A Delsarte–Yudin test of the tensor product of simplices with 5 and 7 vertices as a ground state of exp(−r²) on S²³

N = 35 classical particles lie on the unit sphere in ℝ²⁴, and r is the chord between two. The energy E sums exp(−r²) over all 595 pairs, and E₀ is its minimum. The candidate is the tensor products of unit vectors to the vertices of regular simplices of 5 and 7 points.

Bounds are rounded outwards (lower ones down, upper ones up). Unlike other decimals, differences from a bound (also as percentages) use its printed value.

Inner products multiply. Changing a factor contributes −1/4 and −1/6 respectively, in 4 and 6 ways.

With t = x·y = 1 − r²/2, a pair has f(t) = exp(2t − 2). The zonal polynomials of S²³ are P₁ = t, P₂ = (24t² − 1)/23, P₃ = (26t³ − 3t)/23, P₄ = (728t⁴ − 156t² + 3)/575, P₅ = (168t⁵ − 56t³ + 3t)/115, … Decimals are calculated from unrounded values, and then rounded.
t | partners n | f | P₂ | P₃ | P₄ | P₅
−1/4 | 4 | 0.082085 | 1/46 | 11/736 | −5/736 | −1/2944
−1/6 | 6 | 0.096972 | −1/69 | 41/2484 | −5/3726 | −17/7452
1/24 | 24 | 0.147096 | −1/24 | −37/6912 | 197/41472 | 349/331776
So E/N = ½ Σ n f = 2.22024. The candidate's structure factors S_k = 1 + Σ n P_k are S₁ = 0, S₂ = 0, S₃ = 2275/2208, S₄ = 42875/39744, S₅ = 4655/4608, so it's a 2-design. Any configuration's S_k are sums of squares, and for h = Σ c_k P_k,
2E/N = 35c₀ − h(1) + Σ n (f − h) + Σ_(k≥1) c_k S_k.
A bound needs h ≤ f and c₁, c₂, … ≥ 0.

Interpolating f at its own −1/4, −1/4, −1/6, −1/6, 1/24, 1/24 gives Newton coefficients 0.082085, 0.16417, 0.173684, 0.119041, 0.06599, 0.0282287, and h = 0.147038 + 0.292057 P₁ + 0.27754 P₂ + 0.167825 P₃ + 0.0697722 P₄ + 0.0193232 P₅. It proves E₀/N ≥ 2.0863, and misses the candidate by (c₃S₃ + c₄S₄ + c₅S₅)/2 ≈ 0.134.

In an ideal 2-design, the 34 partners would have Σt = −1, Σt² = 11/24. Radau quadrature puts them at −1 and the root of 792t + 13, that is at −1, −0.0164, with weights 0.45, 33.55. Let h touch f nearby. The divided differences of f at −1, 0, 0 are
order 0: 0.0183156, 0.135335, 0.135335
order 1: 0.11702, 0.270671
order 2: 0.153651
Newton's products expand as
t + 1 = 1 + P₁
(t + 1)t = 1/24 + P₁ + (23/24) P₂
So h = 0.141737 + 0.270671 P₁ + 0.147249 P₂. The slack f − h = (t + 1)t² f⁽³⁾(ξ)/6 is nonnegative, like every derivative of f. Hence E₀/N ≥ (35c₀ − h(1))/2 ≈ (35 × 0.141737 − 0.559657)/2, and
2.2005 ≤ E₀/N ≤ 2.2203.

These bounds differ by 0.0198, which is 7.1% of the 0.280 saved over random positions. Of the slack, 49.0% comes from t = −1/4, 37.8% from t = −1/6 and 13.2% from t = 1/24. The candidate is not a ground state: numerical descent reaches a verified E/N ≤ 2.2122, which is below the candidate's E/N by 0.00804, or 41% of the gap. So 2.2005 ≤ E₀/N ≤ 2.2122.

Lower degrees give 2.169 (degree 1, contacts at −0.029).